A moment hierarchy for spins 1 on a polyhedron of 16 triangles and 10 quadrilaterals

All 20 sites have spin s = 1. H = Σ J Sᵢ·Sⱼ over 44 bonds:
J = 1 on the path 1–2–…–20, 1–4, 1–7, 2–5, 2–7, 2–8, 3–5, 4–6, 4–7, 5–8, 5–12, 6–11, 7–10, 9–12, 9–20, 10–17, 11–16, 13–16, 13–20, 14–16, 14–19, 14–20, 15–18, 16–18, 17–20, 18–20
It has 3.5×10⁹ states and 8 site symmetries. Enclose its ground-state energy E₀.

Bounds are rounded outwards (lower ones down, upper ones up). Gaps and percentages come from the printed bounds.

Luttinger–Tisza. As a matrix, J + diag(μ) ⪰ 0 for μ = 2.02 on {1,3,15,19}, 2.42 on {2,4,14,18}, 3.54 on {5,7,16,20}, 3.01 on {6,8,13,17} and 3.96 on {9,10,11,12}. Then H + ½Σ μSᵢ² is a sum of squares, and E₀ ≥ −½Σ μ s(s+1) = −½(4×2.02×2 + 4×2.42×2 + 4×3.54×2 + 4×3.01×2 + 4×3.96×2) ≥ −59.800. With s² instead, unentangled states have ⟨H⟩ ≥ −29.900.

Or split H into solvable pieces and their symmetry images, and add up the minima. S(A) sums the spins on the sites A:
  0.25 S₉·S(8,10,12,20) ≥ −0.25×1×(4 + 1) = −1.25; likewise S₁₀·S(7,9,11,17), S₁₁·S(6,10,12,16) and S₁₂·S(5,9,11,13)
  0.5 S(1,3)·S(2,4) ≥ −0.5×2×(2 + 1) = −3; likewise S(14,18)·S(15,19)
  0.25 S₅·S(6,8,12) ≥ −0.25×1×(3 + 1) = −1; likewise S₇·S(6,8,10), S₁₆·S(11,13,17) and S₂₀·S(9,13,17)
  0.25 S₆·S(5,7,11) ≥ −0.25×1×(3 + 1) = −1; likewise S₈·S(5,7,9), S₁₃·S(12,16,20) and S₁₇·S(10,16,20)
  0.25 S₉·S(8,10,20) ≥ −0.25×1×(3 + 1) = −1 [8 images]
  0.25 S(1,2,7)² ≥ 0 [8 images]
  0.25 S(2,5,8)² ≥ 0 [8 images]
Pairs in several pieces get their full J: 2×0.5 = 1 on 1–2, 1–7, 2–5, 2–8; 0.5 + 2×0.25 = 1 on 5–6; 4×0.25 = 1 on 5–12, 6–11, 9–10 (and pairs equivalent by symmetry). Subtract the squares' s(s+1) terms, 12×2 = 24. So E₀ ≥ −4×1.25 − 2×3 − 4×1 − 4×1 − 8×1 − 24 = −51. Luttinger–Tisza's optimum would make 0.25 S₉·S(8,10,12,20) ≈ −1.98, below its minimum.

Singlets on 1–7, 2–8, 3–5, 4–6, 9–20, 10–17, 11–16, 12–13, 14–19, 15–18 give E₀ ≤ −10×2 = −20.

Matrix-product states of spin 0 keeping 10, 30, 100 and 300 multiplets (16 s) certify E₀ ≤ −37.843, −38.008, −38.017 and −38.017. From below, minimize ⟨H⟩ over moments that obey ⟨O†O⟩ ≥ 0 for O in a growing span of operators, and two commutator conditions that any ground state meets. Quadratics are Sᵢ·Sⱼ, Sᵢ×Sⱼ and the symmetric traceless tensors SᵢᵃSⱼᵇ (also with i = j). Gaps are relative to the best trial energy, −38.017:
  the identity and the 20 spins, which is Luttinger–Tisza with the best μ (40 moments, <0.1 s): E₀ ≥ −59.710, gap 57%
  + quadratics on the 44 bonds (539 moments, 0.5 s): E₀ ≥ −39.832, gap 4.8%
  + quadratics on 106 pairs within distance 2 (1880 moments, 5 s): E₀ ≥ −38.979, gap 2.5%
  + quadratics on all 190 pairs (2700 moments, 19 s): E₀ ≥ −38.803, gap 2.1%
  + ⟨[H, Sᵢ·Sⱼ×Sₖ]⟩ = 0 (2700 moments, 21 s): E₀ ≥ −38.767, gap 2.0%
  + ⟨[O†, [H, O]]⟩ ≥ 0 (2700 moments, 57 s): E₀ ≥ −38.667, gap 1.7%
So −1.9334 ≤ E₀/20 ≤ −1.9008. Entanglement gains at least −29.9 + 38.017 = 8.117, and the enclosure's width, 0.65, is 8.0% of that.

The quadratics gain 20.907 in reaching −38.803. That bound falls to −40.503 (8% of the gain lost) without Sᵢ·Sⱼ, falls to −47.360 (41% of the gain lost) without Sᵢ×Sⱼ and falls to −38.813 (under 1% of the gain lost) without the tensors.

Uncertified mean ⟨Sᵢ·Sⱼ⟩ in the last relaxation (trial state in brackets), for 54 of the 190 pairs:
  distance 1: −1.315 (−1.236) on 8 pairs like 1–2, −0.298 (−0.319) on 4 pairs like 1–7, −0.264 (−0.346) on 8 pairs like 2–5, −0.322 (−0.173) on 4 pairs like 2–8, −1.163 (−1.157) on 8 pairs like 5–6, −1.145 (−1.119) on 4 pairs like 5–12, −1.241 (−1.242) on 4 pairs like 6–11
  distance 2: 0.963 (0.976) on 2 pairs like 1–3
  distance 3: −0.345 (−0.428) on 8 pairs like 1–9
  distance 4: −0.344 (−0.459) on 4 pairs like 1–13
The pieces' gap of 34% arises as the trial state's unrounded correlations give 0.25 S₉·S(8,10,12,20) ≈ −1.18 against −1.25, 0.5 S(1,3)·S(2,4) ≈ −2.47 against −3, 0.25 S₅·S(6,8,12) ≈ −0.86 against −1, 0.25 S₆·S(5,7,11) ≈ −0.89 against −1, 0.25 S₉·S(8,10,20) ≈ −0.88 against −1, 0.25 S(1,2,7)² ≈ 0.55 against 0 and 0.25 S(2,5,8)² ≈ 0.66 against 0.

With ⟨H⟩ at most the trial energy, quadratics and commutators certify that in any ground state ⟨Sᵢ·Sⱼ⟩, averaged over the 4 pairs like 2–8, is in [−0.919, 0.322], which leaves its sign open. Likewise S(S+1) ≤ 7.3, so the total spin is at most 2.